Cutting a seven-site cluster with 13 bonds into fragments: lower bounds in the attractive Hubbard model

The seven sites have one orbital each, and the 13 bonds are 1–2–…–7, 1–4, 1–6, 2–6, 3–5, 3–7, 4–7 and 5–7. The Hamiltonian is H = −t Σ hᵢⱼ + U Σ nᵢ↑nᵢ↓, where hᵢⱼ = Σσ (c†ᵢσ cⱼσ + h.c.) hops along a bond. Here t = −1 and U = −4, so energies are in units of |t|.

We bound E₀, the lowest energy of this finite lattice model with seven electrons, using interacting pieces of at most six sites.

Bounds are rounded outwards (lower ones down, upper ones up). Gaps and percentages come from the printed numbers.

From above, the best determinant found gives −17.993 and a Lanczos vector of spin 1/2 over 1225 determinants gives E₀ ≤ −18.833, with a hopping energy of −9.30. For a lower bound, put xᵢ = nᵢ − 1 and qᵢ = xᵢ²/2. Since Σxᵢ = 0, the on-site terms equal −4Σqᵢ, and any multiple μΣxᵢ can be subtracted. If H is cut into pieces, E₀ is at least the sum of their lowest eigenvalues, each taken over all electron numbers N and spins S (Anderson's bound).

Start with the bonds. Each term is shared equally among those of the 13 pieces that contain it. Here μ = 0. Like pieces share a row.

piece | how many | N, S | energy ≥
h₁₂ − (4/3)(q₁ + q₂) | 1 | 2, 0 | −2.775
h₁₄ − (4/3)q₁ − q₄ | 4 | 2, 0 | −2.667
h₃₄ − (q₃ + q₄) | 8 | 2, 0 | −2.562

So E₀ ≥ −2.775 − 4×2.667 − 8×2.562 = −33.939.

The next table tunes the shares, then adds a free-electron piece that spans the whole graph (its minimum is −Σ|one-electron levels|), and then lets overlapping pieces trade terms Sᵢ·Sⱼ, xᵢxⱼ and longer hops that cancel in the sum. Each entry has its own tuned μ. A piece that lies inside a larger one is dropped.

pieces | how many | sites in each | equal | tuned | free piece | trades | gap/hopping energy | seconds
bonds | 13 | 2 | −33.94 | −33.93 | −23.19 | −23.19 | 47% | 0.7
stars (a site and its neighbours) | 6 | 4–5 | −22.43 | −21.26 | −21.07 | −20.85 | 22% | 3.7
connected triples | 24 | 3 | −27.13 | −24.12 | −22.19 | −22.13 | 35% | 2.8
triangles and squares | 11 | 3–4 | −24.34 | −23.15 | −21.98 | −21.45 | 28% | 1.5
connected sets of four | 32 | 4 | −24.95 | −21.73 | −21.44 | −21.07 | 24% | 6.9
fused triangles and squares (joined in pairs where they share a bond) | 5 | 4–6 | −21.33 | −20.62 | −20.62 | −20.43 | 17% | 5.0

For the fused triangles and squares, the three steps remove 28%, 0% and 8% of the equal shares' gap.

Here is a whole certificate on the fused triangles and squares, with the shares from the column “tuned” rounded. Here μ = −0.27. Copies are images under the symmetries of H. A piece's slack is its mean in the symmetry-averaged trial state less its bound.

piece | copies | N, S | energy ≥ | slack
0.5h₁₂ + 0.38(h₁₄ + h₁₆ + h₂₃ + h₂₆) + 0.22h₃₄ + 0.18(h₃₅ + h₄₅) + 0.26h₅₆ − 2.05(q₁ + q₂) − 0.92(q₃ + q₄) − 0.35q₅ − 0.72q₆ + 0.14(x₁ + x₂) − 0.06(x₃ + x₄) − 0.11x₅ + 0.075x₆ | 2 | 6, 0 | −4.957 | 0.462
0.24(h₁₄ + h₁₆) + 0.33(h₄₅ + h₄₇) + 0.37(h₅₆ + h₆₇) + 0.22h₅₇ + 0.1q₁ − 1.1q₄ − 1.12(q₅ + q₇) − 1.28q₆ − 0.01x₁ − 0.02x₄ + 0.05(x₅ + x₇) + 0.06x₆ | 2 | 4, 0 | −3.337 | 0.269
0.56(h₃₄ + h₅₇) + 0.49(h₃₅ + h₃₇ + h₄₅ + h₄₇) − 1.06(q₃ + q₄) − 1.41(q₅ + q₇) + 0.41(x₃ + x₄) + 0.28(x₅ + x₇) | 1 | 4, 0 | −4.042 | 0.335

So E₀ ≥ −2×4.957 − 2×3.337 − 4.042 = −20.630. The slacks of all copies add up to 1.797, which is this certificate's gap, and 51% of that lies in the piece on {1, 2, 3, 4, 5, 6} and its image. The best entry in the table of all the cuts gives −20.43 ≤ E₀ ≤ −18.833.